Ground-state bootstrap of a double well coupled to two harmonic modes

On the whole of ℝ³, with ħ = 1, H = ½(p_x² + p_y² + p_z²) + V and
  V = 0.5(x² − 2)² + y² + 0.5x²y² + (z − y)².
Bound the ground energy E₀ on both sides.

Bounds, including derived ones, are rounded outwards (lower ones down, upper ones up). Widths and growth factors come from the printed numbers, and keep two significant digits.

Expanded, V = 0.5x⁴ + 0.5x²y² − 2x² + 2y² − 2yz + z² + 2. The ground state is invariant under x → −x and (y, z) → (−y, −z). The partial derivatives of V are
  V_x = 2x³ + xy² − 4x
  V_y = x²y + 4y − 2z
  V_z = −2y + 2z
Stationarity, ⟨[H, O]⟩ = 0, gives
  O = xp_x: ⟨p_x²⟩ = 2⟨x⁴⟩ + ⟨x²y²⟩ − 4⟨x²⟩
  O = yp_y: ⟨p_y²⟩ = ⟨x²y²⟩ + 4⟨y²⟩ − 2⟨yz⟩
  O = zp_z: ⟨p_z²⟩ = −2⟨yz⟩ + 2⟨z²⟩
  O = yp_z − zp_y: −⟨x²yz⟩ − 2⟨y²⟩ − 2⟨yz⟩ + 2⟨z²⟩ = 0
So E₀ = ⟨ε⟩, with ε = 1.5x⁴ + 1.5x²y² − 4x² + 4y² − 4yz + 2z² + 2.

Every state has ⟨O†O⟩ ≥ 0, and the ground state also has ⟨O†[H, O]⟩ ≥ 0, as O cannot lower its energy. For O = ∂_x + W, with a polynomial W, these are ⟨P⟩ ≥ 0 and ⟨N⟩ ≥ 0, where
  P = xV_x + W² − W_x, N = ½V_xx − 2WV_x + 0.5|∇W|², and likewise in the other variables.

From below:
  O = ∂_x + 0.2x: P₁ = 2x⁴ + x²y² − 3.96x² − 0.2
  O = ∂_y + 1.8y − 0.6z: P₂ = x²y² + 7.24y² − 4.16yz + 0.36z² − 1.8
  O = ∂_z − 0.6y + 1.2z: P₃ = 0.36y² − 3.44yz + 3.44z² − 1.2
  ε − 0.5P₁ − 0.5P₂ − 0.5P₃ = 0.5x⁴ + 0.5x²y² − 2.02x² + 0.2y² − 0.2yz + 0.1z² + 3.6
This equals 1.5 + 0.5x²y² + Σ vᵀGv, where the positive pivots of G's Gaussian elimination show that it is a sum of squares:
  v = (x², 1), G = [0.5, −1.01; −1.01, 2.1], pivots ≈ 0.50, 0.060
  v = (z, y), G = [0.1, −0.1; −0.1, 0.2], pivots ≈ 0.10, 0.10
Hence E₀ ≥ 1.5.

Give weight 1 to x and y and weight 2 to z and each momentum. Both conditions, for all O up to a total weight, and stationarity, for products of two such O, form a semidefinite program in the moments. Its least and greatest ⟨H⟩ bound E₀, and its duals are checked exactly. The width between the bounds is relative to the zero-point energy, E₀ − min V ≈ 2.90.

constraints | free moments | lower | upper | width | seconds
⟨V⟩ with position moments only | 7 | 0 | none | — | 0.06
weight 2, without ⟨O†[H, O]⟩ ≥ 0 | 7 | 1.64 | none | — | 0.06
weight 2 (10 operators) | 7 | 1.64 | 3.32 | 0.58 | 0.09
weight 3 (22 operators) | 20 | 2.804 | 3.25 | 0.15 | 0.1
weight 4 (49 operators) | 38 | 2.9017 | 2.997 | 0.033 | 0.5
weight 5 (91 operators) | 81 | 2.903402 | 2.90433 | 3.2×10⁻⁴ | 4
weight 6 (168 operators) | 131 | 2.90344667 | 2.90344788 | 4.2×10⁻⁷ | 39
weight 7 (280 operators) | 237 | 2.90344698 | 2.90344699 | 3.4×10⁻⁹ | 330

Trial states give E₀ ≤ 3.01 (Hartree product) and E₀ ≤ 2.9034489 (34 oscillator states a variable). The bootstrap's upper bound passes the first at weight 4.

With constraints left out at weight 5, each bound's distance from the opposite end of the best interval, [2.90344698, 2.90344699], grows by the factor in brackets:

restriction | lower | upper
no product of two momenta | 2.9003 (×70) | 3.003 (×110)
no O above weight 2 mixes three variables | 2.903365 (×1.8) | 2.9105 (×8.0)
⟨O†O⟩ only to weight 4 | 2.90323 (×4.8) | 2.920 (×19)
no O of weight 5 acts on x | 2.9018 (×37) | 2.996 (×100)
no O of weight 5 acts on z | 2.903363 (×1.9) | 2.924 (×23)

The same constraints bound other means. The further columns are uncertified.

mean of | certified at weight 5 | a loose optimum at weight 2, without ⟨O†[H, O]⟩ ≥ 0 | Hartree product state
x² | [1.2386, 1.2403] | 2.030 | 1.26
y² | [0.25873, 0.25880] | 0.32 | 0.22
z² | [0.43833, 0.43837] | 0.47 | 0.35
x²y² | [0.29700, 0.29735] | 0 within 10⁻⁴ | 0.27
yz | [0.11526, 0.11531] | 0.16 | 0 within 10⁻⁴
x²z² | [0.53357, 0.53424] | not fixed | 0.44
x⁴ | [2.6411, 2.6459] | 4.122 | 2.69
p_x² | [0.6248, 0.6280] | 0.12 | 0.64

The loose optimum has ⟨x⁴⟩/⟨x²⟩² = 1.00, as if |x| took a single value, while the true ratio is in [1.716, 1.725]. The covariance of x² and y² is in [−0.02399, −0.02311], so they are anticorrelated. The variance of y is at least 0.258, so the dipole sum rule makes its polarizability at least 4 × 0.258² ≥ 0.266.